Sturmian bounds for H₉⁸⁺ as a centred hexagonal bipyramid

Nucleus 1 (charge 1) is at (0,0,0); nuclei 2–7 (charge 1) are at height z = 0, 2.5 from the z axis, at azimuths 0°, 60°, …, 300°; nucleus 8 (charge 1) is at (0,0,2); nucleus 9 (charge 1) is at (0,0,−2). They are held fixed. An electron in ℝ³, at distances r₁, …, r₉ from them, has H = −½Δ − 1/r₁ − … − 1/r₉ in atomic units. We enclose its ground energy E.

Bounds are rounded outwards (lower ones down, upper ones up), and the ratios Mv/v up for E's lower bound and down for its upper one. Gaps and percentages of −E come from the printed bounds.

The point group D₆h makes the sites within {2–7} and {8,9} equivalent. The table gives the distances Rᵢⱼ, the potential of the other charges Zⱼ, and ⟨H⟩ (rounded up) in each nucleus's own 1s orbital. Distances, overlaps and matrices are shown rounded, but used unrounded.
site | to 1 | to 2–7 | to 8,9 | Σ Zⱼ/Rᵢⱼ | 1s energy
1 | – | 2.5 (×6) | 2 (×2) | 3.40 | −3.78
2 | 2.5 | 2.5 (×2), 4.33 (×2), 5 | 3.20 (×2) | 2.49 | −2.95
8 | 2 | 3.20 (×6) | 4 | 2.62 | −3.08
Site 1 gives E ≤ −3.78, and merging all 9 units of charge gives E ≥ −40.5.

In the inner product of −½Δ + k²/2, k/rᵢ = Σₙ Pᵢₙ/n, where Pᵢₙ projects on the n² Sturmians of shell n about site i (hydrogen orbitals, all with exponent k). So H ≥ −k²/2 exactly when K = Σ ZᵢPᵢₙ/n is at most k (Birman–Schwinger). Past shell N, replacing 1/n by 1/(N+1) raises K and gives a lower bound on E, while replacing it by 0 gives an upper bound. As Σₙ Pᵢₙ = 1, either leaves a finite matrix.

For N = 1, K ≤ 4.5 + ½Σ ZᵢPᵢ₁, and that sum's nonzero eigenvalues are those of Mᵢⱼ = S(Rᵢⱼ)Zⱼ, with the overlap S(R) = (1+kR)e^(−kR). For a positive v, the top one lies between the least and greatest (Mv)ᵢ/vᵢ (Collatz–Wielandt). At k = 5.1, S(2) = 0.00042 and the rest are under 0.0005. With v = 1 the greatest ratio is 1.002. So K ≤ 4.5 + 1.002/2 ≤ 5.1, and E ≥ −13.005.
For the upper bound, K ≥ Σ ZᵢPᵢ₁. At k = 1.52, S(2) = 0.193, S(2.5) = 0.107, S(3.20) = 0.045, S(4) = 0.016, S(4.33) = 0.011 and S(5) = 0.0043. Here are M, with its columns summed over equivalent sites, and a v:
M | 1 | 2–7 | 8,9 | v | Mv/v
1 | 1 | 0.644 | 0.387 | 8 | 1.563
2 | 0.107 | 1.240 | 0.090 | 4 | 1.567
8 | 0.193 | 0.271 | 1.016 | 5 | 1.542
So K reaches 1.542 ≥ 1.52, and E ≤ −1.1552.

More shells, with k tuned, give these bounds in interval arithmetic. Only functions invariant under D₆h are needed, as the ground state is positive.
N | functions | tail 9/(N+1) | lower | upper | gap/(−E) | time
1 | 3 | 9/2 | −12.6 | −1.1 | 297% | 50 ms
2 | 8 | 3 | −6.75 | −1.83 | 127% | 50 ms
3 | 17 | 9/4 | −4.67 | −2.55 | 55% | 30 ms
4 | 29 | 9/5 | −4.05 | −3.17 | 23% | 40 ms
6 | 67 | 9/7 | −3.896 | −3.817 | 2.0% | 50 ms
8 | 131 | 1 | −3.880 | −3.855 | 0.65% | 70 ms
12 | 356 | 9/13 | −3.8728 | −3.8658 | 0.18% | 0.3 s
16 | 753 | 9/17 | −3.8714 | −3.8684 | 0.078% | 1.2 s
20 | 1367 | 3/7 | −3.8708 | −3.8692 | 0.041% | 4.6 s
From N = 12 to 20 the gap falls like N^−2.9. The upper bound passes site 1's −3.78 by N = 6. An uncertified Ritz calculation in 387 Gaussians gives −3.8702.

A cut only misprices the weight beyond it. Here, uncertified, are the N = 20 trial state's weights ⟨Pᵢₙ⟩ in percent, the Gaussians' ⟨1/rᵢ⟩ = −∂E/∂Zᵢ, and the same derivative of the N = 2 lower bound.
site | n=1 | 2 | 3 | 4 | 5 | 6 | 7 | n>7 | ⟨1/rᵢ⟩ | at N=2
1 | 43.4 | 36.9 | 14.9 | 3.4 | 0.8 | 0.2 | 0.2 | 0.2 | 1.10 | 2.41
2 | 1.1 | 4.5 | 14.7 | 29.6 | 30.9 | 14.2 | 2.5 | 2.5 | 0.402 | 1.25
8 | 3.4 | 10.9 | 26.0 | 34.5 | 19.5 | 3.3 | 0.6 | 1.8 | 0.501 | 1.70
So ⟨−½Δ⟩ ≈ −3.870 + 1.10 + 6×0.402 + 2×0.501 ≈ 0.64. Cutting only some sites from 16 shells to 2 drops the lower bound from −3.872 to −5.619 for {2–7} (45% of −E), −4.115 for {8,9} (6.3%) and −3.882 for {1} (0.26%).

Multiplying every length by t, at N = 16, with the nuclear repulsion U ≥ 11.78/t:
t | E | gap/(−E) | E + U at least
0.25 | [−11.6071, −11.6055] | 0.014% | 35.5
0.5 | [−6.8404, −6.8386] | 0.026% | 16.7
0.75 | [−4.9155, −4.9133] | 0.045% | 10.7
1 | [−3.8714, −3.8684] | 0.078% | 7.90
1.25 | [−3.2174, −3.2132] | 0.13% | 6.20
1.5 | [−2.7713, −2.7654] | 0.21% | 5.08
2 | [−2.207, −2.195] | 0.55% | 3.68
E rises with t (Lieb–Simon), so each row's lower bound holds out to the next, starting from −40.5 at t = 0. That keeps E + U above hydrogen's −0.5 for all t ≤ 2.